Building a superpotential for a Coulomb potential with an exponential core in two dimensions, one function at a time

In the continuum in two dimensions, H = −½∇² + V(r) in atomic units, with V(r) = −1/r + 10e^(−2r). Bound the lowest level E with m = 0 and with |m| = 2 by factorizing H. Errors are relative to the binding energy.

Bounds are rounded outwards (lower ones down, upper ones up). Errors come from the printed numbers, unless stated otherwise.

For m = 0 and any φ(r), let A = d/dr − 1/(2r) + φ. On reduced radial functions H = ½A†A + L, where L = V + ½(φ′ + φ/r − φ²), so E ≥ inf L (Barta), as A†A ≥ 0. If the solution of Au = 0 has a finite norm and energy, it gives the upper bound ⟨L⟩. Maximizing inf L is a convex problem. Of 27 candidate terms, each step adds the one that does best and can be rounded and proved in interval arithmetic, with near ties going to the shorter formula. A few of the others, picked by rank, are compared with it, using unrounded and uncertified optima. The tables give each step's bounds, L at a few radii, and the time to round and prove the lower bound. Errors are measured from the middle of the node count's interval.

1. Alone, 1/√r leaves an error of 111%. Using e^(−r) instead would make it 1.2 times as large, and using 1/(1 + r) instead would make it 1.5 times as large. With φ = 0.7/√r, L = 0.175/r^(3/2) − 1.245/r + 10e^(−2r) ≥ −0.391, tightest at r ≈ 2.3. Here u = √r exp(−1.4√r).
2. Adding r e^(−0.25r²) removes 65% of the error. That gain would be 82% as large with r e^(−r), 13% with r/√(1 + r²) and 3.3% with a constant. With φ = 0.8/√r − 0.6r e^(−0.25r²), L = 0.2/r^(3/2) − 1.32/r − 0.6e^(−0.25r²) + 0.48√r e^(−0.25r²) + 0.15r²e^(−0.25r²) + 10e^(−2r) − 0.18r²e^(−0.5r²) ≥ −0.258, tightest at r ≈ 1.8 and 4.1. Here u = √r exp(−1.6√r − 1.2e^(−0.25r²)).
3. Adding r e^(−r) removes 19% of the error. That gain would be 69% as large with r e^(−r²), 38% with r/√(100 + r²) and 13% with 1/r. With φ = 0.9/√r − 0.4r e^(−0.25r²) − 0.9r e^(−r), L = 0.225/r^(3/2) − 1.405/r − 0.9e^(−r) + 0.81√r e^(−r) + 0.45r e^(−r) − 0.4e^(−0.25r²) + 0.36√r e^(−0.25r²) + 0.1r²e^(−0.25r²) + 10e^(−2r) − 0.405r²e^(−2r) − 0.36r²e^(−r(1 + 0.25r)) − 0.08r²e^(−0.5r²) ≥ −0.244, tightest at r ≈ 1.9 and 4.2.
4. Adding e^(−0.2r) removes 60% of the error. That gain would be 97% as large with 1/(2 + r). With φ = 0.5/√r + 0.5r e^(−0.25r²) − 5.1r e^(−r) + 0.81e^(−0.2r), φ′ = −0.25/r^(3/2) + 0.25(2 − r²)e^(−0.25r²) + 5.1(r − 1)e^(−r) − 0.162e^(−0.2r) and L ≥ −0.209, tightest at r ≈ 2.5 and 5.6.
5. Adding r/(1 + r²) removes 38% of the error. That gain would be 82% as large with r e^(−0.01r²). The term 1/√r drops out. With φ = 0.6r e^(−0.25r²) − 5.3r e^(−r) + 2.1e^(−0.2r) − 1.59r/(1 + r²), φ′ = 0.3(2 − r²)e^(−0.25r²) + 5.3(r − 1)e^(−r) − 0.42e^(−0.2r) + 1.59(1 + r)(r − 1)/(1 + r²)² and L ≥ −0.2, tightest at r ≈ 1.4, 2.7 and 5.4.

A validated node count gives −0.1853 < E < −0.1852.
step | lower | error | upper | error | L(0.9) | L(2.4) | L(3.9) | L(5.9) | L(10) | time
1 | −0.391 | 111% | 0.389 | 310% | 0.475 | −0.389 | −0.292 | −0.199 | −0.119 | 8 ms
2 | −0.258 | 39% | −0.007 | 96% | 0.304 | −0.233 | −0.251 | −0.209 | −0.126 | 20 ms
3 | −0.244 | 32% | −0.027 | 85% | 0.291 | −0.228 | −0.242 | −0.212 | −0.133 | 40 ms
4 | −0.209 | 13% | −0.172 | 7.2% | 0.138 | −0.206 | −0.194 | −0.207 | −0.136 | 60 ms
5 | −0.2 | 8.0% | u ∉ L² | – | −0.082 | −0.198 | −0.190 | −0.197 | −0.121 | 80 ms

Refitting without one term multiplies the final unrounded error by 2.0 (r e^(−0.25r²)), 3.1 (r e^(−r)), ∞ (e^(−0.2r)) and 3.4 (r/(1 + r²)). At step 3 the dual optimum (uncertified), the lowest-energy distribution that these terms can't rule out, puts probabilities 0.0326, 0.4310 and 0.5364 at r ≈ 0.0628, 1.88 and 4.31. Its ⟨r⟩ ≈ 3.12 and ⟨V⟩ ≈ −0.484 compare with the true 4.13 and −0.230.

For |m| = 2, L = V + ½(φ′ + 5φ/r − φ²).

1. Alone, a constant leaves an error of 4.6%. Using 1/(20 + r) instead would make it 3.2 times as large, and using e^(−0.05r) instead would make it 3.8 times as large. With φ = 0.4, L = 10e^(−2r) − 0.08 ≥ −0.08, tightest at r = ∞. Here u = r^(5/2) exp(−0.4r).

A validated node count gives −0.07650 < E < −0.07649.
step | lower | error | upper | error | L(2) | L(4.9) | L(7.6) | L(11) | L(20) | time
1 | −0.08 | 4.6% | −0.0745 | 2.6% | 0.1032 | −0.0794 | −0.0800 | −0.0800 | −0.0800 | 4 ms

These factorizations alone put the excitation energy between 0.092 and 0.126.